The best order of 5 unequal ions in a linear harmonic trap

5 classical particles move on the x axis: 1 of kind A (charge q = 1, trap energy 0.5x² + 0.1x), 3 of kind B (charge q = 1, trap energy 0.5x²) and 1 of kind C (charge q = 3, trap energy 1.5x²). A pair at distance r adds qq′/r. Find the order in the ground state, and enclose its energy E₀.

Bounds, including the cost of other orders, are rounded outwards (lower ones down, upper ones up), and the closest rival's energy down and its slack up. Percentages come from the printed bounds.

In a fixed order each pair energy is convex in x′ − x, so it lies above its tangent at trial positions, a constant force qq′/r². The particles then decouple. With G the net force on one from the others and the linear term, minimizing kx²/2 − Gx, where k = q, gives E ≥ E_trial − Σ (kx − G)²/(2k) for that whole order. Take ABCBB at −2.1, −1.2, 0, 1.2, 2.1. For each later particle, a row gives the distance, the pair energy and the force on that particle.
A₁ | 0.9, 1.111, 1.235 | 2.1, 1.429, 0.68 | 3.3, 0.303, 0.092 | 4.2, 0.238, 0.057
B₂ | 1.2, 2.5, 2.083 | 2.4, 0.417, 0.174 | 3.3, 0.303, 0.092
C₃ | 1.2, 2.5, 2.083 | 2.1, 1.429, 0.68
B₄ | 0.9, 1.111, 1.235
particle | G | kx | slack
A₁ | −2.164 | −2.1 | 0.0020
B₂ | −1.114 | −1.2 | 0.0037
C₃ | 0 | 0 | 0
B₄ | 1.114 | 1.2 | 0.0037
B₅ | 2.064 | 2.1 | 0.00065
The rows' pair energies sum to 3.081 + 3.22 + 3.929 + 1.111, and the trap adds 5.640. The minimum for ABCBB is therefore in [16.970, 16.981].

trial for ABCBB | lower | upper | gap/E₀
equal spacing 1 from −2, matched to the equilibrium | 15.3 | 17.3 | 12%
equilibrium rounded to 0.1 | 16.970 | 16.981 | 0.065%
equilibrium rounded to 0.01 | 16.97766 | 16.97818 | 0.0031%
equilibrium rounded to 0.001 | 16.978071 | 16.978083 | 7.1×10⁻⁵%

The closest rival, BACBB, taken at −2.1, −1.2, 0, 1.2, 2.1, has the unbalanced forces 0.037, −0.014, 0, −0.086, −0.037, so it can't go below its energy less its slack, 17.0701 − 0.0052 = 17.0649. Certifying all 20 orders at their equilibria, in interval arithmetic, took 0.05 s. The table has the lowest 14 and the highest two.
rank | order | spacings | E, at least
1 | ABCBB | 0.92, 1.19, 1.18, 0.90 | 16.978080
2 | BACBB | 0.89, 1.20, 1.19, 0.90 | 17.0684
3 | ABBCB | 0.89, 0.78, 1.13, 1.35 | 17.111
4 | ACBBB | 1.37, 1.13, 0.78, 0.87 | 17.127
5 | BABCB | 0.86, 0.78, 1.13, 1.35 | 17.199
6 | BBACB | 0.87, 0.77, 1.14, 1.35 | 17.276
7 | BBCAB | 0.90, 1.18, 1.17, 0.91 | 17.304
8 | BCABB | 1.34, 1.12, 0.78, 0.87 | 17.374
9 | BBCBA | 0.90, 1.18, 1.17, 0.88 | 17.394
10 | BCBAB | 1.34, 1.12, 0.77, 0.88 | 17.452
11 | BBBCA | 0.87, 0.77, 1.12, 1.32 | 17.523
12 | BCBBA | 1.34, 1.12, 0.77, 0.86 | 17.539
13 | ABBBC | 0.87, 0.75, 0.73, 1.13 | 17.571
14 | BABBC | 0.85, 0.76, 0.74, 1.14 | 17.657
19 | CBBAB | 1.13, 0.73, 0.74, 0.87 | 17.920
20 | CBBBA | 1.13, 0.73, 0.75, 0.84 | 18.00
The first equilibrium's energy is at most 16.978081. So 16.978080 ≤ E₀ ≤ 16.978081, and the ground state is ABCBB. Any other order costs at least 0.090 more, about 0.53% of E₀.